Bounds on the magnetization curve of the mixed-spin (1/2, 1) Heisenberg antiferromagnet on the square-kagome lattice, J = (1, 1)

Spins 1/2 (A sites) and 1 (B sites) sit on the infinite square-kagome lattice (corner-sharing triangles around squares and octagons). Its 2D cell has six sites (A1, A2, B1 to B4), and B2(0,1) is B2 shifted by (0,1) cells. Each cell's twelve bonds form two symmetry classes:
class 1, J₁ = 1: A1–B1, A1–B2(0,1), A1–B3, A1–B4(0,1), A2–B1(−1,0), A2–B2(−1,0), A2–B3, A2–B4 (making a connected net)
class 2, J₂ = 1: B1–B2, B1–B3, B2–B4, B3–B4 (making squares)
H = Σ J Sᵢ·Sⱼ − h Σ Sᶻᵢ counts each bond once, with ħ = 1. Bound the ground-state energy per site e at every h ≥ 0, and the field h* at which all spins become polarized.

Decimal bounds and ranges are rounded outwards (lower ends down, upper ends up), the cone's coefficient of sin²θ up and its highest h down. Gaps come from the rounded bounds.

Let c₁, c₂ be the mean of ⟨S·S⟩ over each class, and m that of ⟨Sᶻ⟩, which by site letter is m = (1/3)m(A) + (2/3)m(B). Then e = (4/3)c₁ + (2/3)c₂ − hm. A piece with total spin T has Tᶻ ≤ T, so any rising line under its levels, plotted against T, is an operator inequality in Tᶻ. Averaged over the piece's symmetry copies, it holds for these means in any state. S₁, S₂, … are a piece's spins as listed, and a sum of spins shares its letter with its quantum number.

The bond A1–B1 has levels −1, 1/2 at T = 1/2, 3/2, so c₁ ≥ max[−1, (3/2)m(A) + (3/2)m(B) − 7/4].
The bond B1–B2 has levels −2, −1, 1 at T = 0, 1, 2, so c₂ ≥ max[−2, 2m(B) − 2, 4m(B) − 3].
(a) On the triangle {A1, B1, B3}, T = S₁+S₂+S₃ gives S₁·S₂ + S₁·S₃ + S₂·S₃ = (1/2)T(T+1) − 19/8. Its lowest level for each T is −2, −1/2, 2 at T = 1/2, 3/2, 5/2, and Tᶻ averages to m(A) + 2m(B). So
  2c₁ + c₂ ≥ max[−2, (3/2)m(A) + 3m(B) − 11/4, (5/2)m(A) + 5m(B) − 17/4].

Minimizing e under these, with c₁ ≤ 1/2, c₂ ≤ 1, |m(A)| ≤ 1/2 and |m(B)| ≤ 1, gives a broken line:
h | optimal c₁, c₂ | optimal m(A), m(B) | e ≥
0 to 3 | −1/2, −1 | −1/2, 1/2 | −4/3 − (1/6)h
3 to 5 | −3/4, 1 | −1/2, 1 | −1/3 − (1/2)h
above 5 | 1/2, 1 | 1/2, 1 | 4/3 − (5/6)h
As e is concave in h, and its slope is at least −5/6, only the corners need proof, each by a positive combination of the inequalities:
  h = 0: e = (2/3)(2c₁ + c₂) ≥ −4/3
  h = 3: e = (1/3)(4c₁ + 2c₂ − 3m(A) − 6m(B)) ≥ −11/6
  h = 5: e = (1/3)(4c₁ + 2c₂ − 5m(A) − 10m(B)) ≥ −17/6

Trial states give upper bounds. In the cone state the spins have azimuth 0° at A1, 0° at A2, 105° at B1, 255° at B2, 255° at B3, 105° at B4 in every cell, and one polar angle θ. So e ≤ −0.7498 sin²θ + (4/3) cos²θ − (5/6)h cos θ, which is least at cos θ ≈ 0.2000 h, up to 1.
State 1 has each class-2 square at its lowest level with T = Tᶻ = 0, and the other spins up: c₁ = 0, c₂ = −3/2 and m = 1/6, so e ≤ −1 − (1/6)h.
State 2 has each class-2 square at its lowest level with T = Tᶻ = 1, shared equally by its sites, and the other spins up: c₁ = 1/8, c₂ = −5/4 and m = 1/3, so e ≤ −2/3 − (1/3)h.
State 3 has each class-2 square at its lowest level with T = Tᶻ = 2, shared equally by its sites, and the other spins up: c₁ = 1/4, c₂ = −3/4 and m = 1/2, so e ≤ −1/6 − (1/2)h.
State 4 has all spins up: c₁ = 1/2, c₂ = 1 and m = 5/6, so e ≤ 4/3 − (5/6)h.

The pieces are added one at a time below. Gaps are relative to 1.000, the size of the trial energy at h = 0. The last column is what the inequalities allow once e is at most the trial energy, before that is rounded.
h | e ≥ from bonds | with (a) | e ≤ | gap | m over its saturated value
0 | −2.667 | −1.334 | −1.000 (state 1) | 33% | ≤ 0.34
1 | −2.834 | −1.500 | −1.166 (state 1) | 33% | ≤ 0.40
2 | −3.000 | −1.667 | −1.333 (state 1) | 33% | ≤ 0.60
3 | −3.167 | −1.834 | −1.666 (state 2) | 17% | 0.13 to 0.70
4 | −3.334 | −2.334 | −2.166 (state 3) | 17% | 0.40 to 0.80

Above h = 5 the lower bound equals the polarized state's energy, so h* ≤ 5. The cone is lower than that state up to h = 4.999. So 4.999 ≤ h* ≤ 5.000.